Ising model on the stacked triangular lattice, with J₁, J₂, W and h

The infinite stacked triangular lattice consists of the integer points (x, y, z), with metric R² = x² + xy + y² + 2z². Each site has a spin σ = ±1, and H = Σ J σᵢσⱼ + Σ W σᵢσⱼσₖ − Σ h σᵢ, counting each pair once, with couplings labelled by symmetry class. W acts on every image of the triangle (0,0,0), (1,0,0), (1,1,0) (6 per site).

class | R² | example | pairs per site
1 | 1 | (0,0,0) to (1,0,0) | 3
2 | 2 | (0,0,0) to (0,0,1) | 1

Bound the ground-state energy per site, E₀, for (J₁, J₂, W, h) = (4, −2, 1, 4), (4, −1, −2, 1) and (3, 1, 1, 1).

With spatial averages M = ⟨σ⟩, C = ⟨σᵢσⱼ⟩ and T = ⟨σᵢσⱼσₖ⟩, the energy per site is E = 3J₁C₁ + J₂C₂ + 6WT − hM. An inequality that holds in every state of a small cluster can be averaged over all the cluster's symmetry images. That makes it a linear constraint on these moments in any configuration, periodic or not. Below, a, b, c, … are the values on a cluster's sites, in order, and brackets give the classes of their pairs. Each step adds a constraint that the last optimum violates, and minimizes E again. The steps were picked from a wider search, with the final certificate known.

For (4, −2, 1, 4), E = −4M + 12C₁ − 2C₂ + 6T. Term by term, E ≥ −24 at the moments (M, C₁, C₂, T) = (1, −1, 1, −1).
On the pair a (0,0,0), b (1,0,0) [in class 1], L₁ = ⟨(1−a)(1−b)⟩ = 1 − 2M + C₁ ≥ 0. It was −2 at the last optimum; now linear programming gives E ≥ −20 at (0, −1, 1, −1).
On the equilateral triangle a (0,0,0), b (1,0,0), c (0,1,0) [all pairs in class 1], ⟨(a+b+c)²⟩ = 3 + 6C₁ ≥ 1, as the sum is odd, so L₂ = 1 + 3C₁ ≥ 0. It was −2; now E ≥ −40/3 at (1/3, −1/3, 1, −1).
On the rhombus a (0,0,0), b (1,0,0), c (0,1,0), d (1,1,0), add these lines, whose means follow the arrows:
  −(b + c) → −2M
  2bc + ab + ac + bd + cd → 6C₁
  abd + acd → 2T
Over 2⁴ states the least sum is −2, so L₃ = 1 − M + 3C₁ + T ≥ 0. It was −4/3; now E ≥ −8 at (3/5, 1/5, 1, −1).
On the sites of L₃, add:
  bc → C₁
  abd + acd → 2T
Over 2⁴ states the least sum is −1, so L₄ = 1 + C₁ + 2T ≥ 0. It was −4/5; now E ≥ −7 at (1/2, 0, 1, −1/2).
The certificate is E + 7 = (1/4)L₁ + (7/2)L₃ + (5/4)L₄ + 2(1 − C₂), in which no term is negative. From above, a search of periodic cells suggests σ = −1 only at (0,0,0), with periods (0,0,1), (2,0,0), (0,2,0) (4-site cell). Per cell 6 of 12 and 0 of 4 pairs are antiparallel, which matches the optimum, so E₀ = −7.
Relative to the ordering energy (a uniformly random configuration’s energy minus this one’s), 7, the gap went 243%, 186%, 90%, 14%, 0, and dropping one constraint reopens it to 2.9% (L₁), 33% (L₃) or 14% (L₄). For general couplings the multipliers are (6W + 5h − 6J₁)/8 on L₁, (6J₁ − 6W − h)/4 on L₃, (30W + h − 6J₁)/8 on L₄ and −J₂ on (1 − C₂). Varying h alone, the proof holds for 18/5 ≤ h ≤ 18. Below 18/5 the structure is beaten by σ = +1 only where x − y ≡ 0 mod 3 (3-site cell), with moments (−1/3, −1/3, 1, −1/3).

For (4, −1, −2, 1), E = −M + 12C₁ − C₂ − 12T. With L₁ to L₄, E ≥ −52/3 at (1/3, −1/3, 1, 1).
On (0,0,0), (1,0,0), (1,1,0), add:
  −(a + c) → −2M
  ab + bc → 2C₁
  −2abc → −2T
Over 2³ states the least sum is −2, so L₅ = 1 − M + C₁ − T ≥ 0. It was −2/3; now E ≥ −50/3 at (−1/3, −1/3, 1, 1).
On the sites of L₃, add:
  bc → C₁
  −(abd + acd) → −2T
Over 2⁴ states the least sum is −1, so L₆ = 1 + C₁ − 2T ≥ 0. It was −4/3; now E ≥ −28/3 at (1/3, −1/3, 1, 1/3).
The certificate is E + 28/3 = (1/2)L₁ + (11/6)L₂ + 6L₆ + (1 − C₂). Take σ = −1 only where x − y ≡ 0 mod 3 (3-site cell). Per cell 6 of 9 and 0 of 3 pairs are antiparallel, which matches the optimum, so E₀ = −28/3.
Relative to the ordering energy, 28/3, the gap went 86%, 79%, 0, and dropping one constraint reopens it to 10% (L₂) or 79% (L₆). Dropping just L₁ costs nothing. The simpler choice of σ = −1 only where y + z ≡ 0 mod 2 (2-site cell) has moments (0, −1/3, −1, 0), so the certificate's nonzero terms are L₁ = 2/3, L₆ = 2/3 and 1 − C₂ = 2, and it lies (1/2)·(2/3) + 6·(2/3) + 2 = 19/3 above the lower bound.

For (3, 1, 1, 1), E = −M + 9C₁ + C₂ + 6T. With L₁ to L₆, E ≥ −17/3 at (−1/3, −1/3, −1, −1/3).
On (0,0,0), (0,0,1) [in class 2], L₇ = ⟨(1+a)(1+b)⟩ = 1 + 2M + C₂ ≥ 0. It was −2/3; now E ≥ −26/5 at (0, −1/5, −1, −2/5).
On a (0,0,0), b (1,0,0), c (0,1,0), d (1,1,0), e (0,0,1), f (1,0,1), g (0,1,1), k (1,1,1), add:
  2(a + d + e + k) − (b + c + f + g) → 4M
  2(bc + fg) + ab + ac + bd + cd + ef + eg + fk + gk → 12C₁
  2(ae + bf + cg + dk) → 8C₂
  3(abd + acd + efk + egk) → 12T
Over 2⁸ states the least sum is −12, so L₈ = 3 + M + 3C₁ + 2C₂ + 3T ≥ 0. It was −4/5; now E ≥ −5 at (−1/3, −1/3, −1/3, −1/3).
The certificate is E + 5 = (9/4)L₃ + (3/2)L₄ + (1/2)L₇ + (1/4)L₈. Take σ = +1 only where x − y − z ≡ 0 mod 3 (3-site cell). Per cell 6 of 9 and 2 of 3 pairs are antiparallel, which matches the optimum, so E₀ = −5.
Relative to the ordering energy, 5, the gap went 13%, 4.0%, 0, and dropping one constraint reopens it to 20% (L₃), 40% (L₄) or 4.0% (L₈). Dropping just L₇ costs nothing. For general couplings the multipliers are (6J₁ − 2J₂ − 6W − h)/4 on L₃, (6W − 2J₂ − h)/2 on L₄, (6J₁ − 4J₂ − 6W − 5h)/6 on L₇ and (10J₂ + 6W + 5h − 6J₁)/12 on L₈. Varying J₂ alone, the proof holds for 7/10 ≤ J₂ ≤ 7/4.

The searches whose results were kept took 1 s.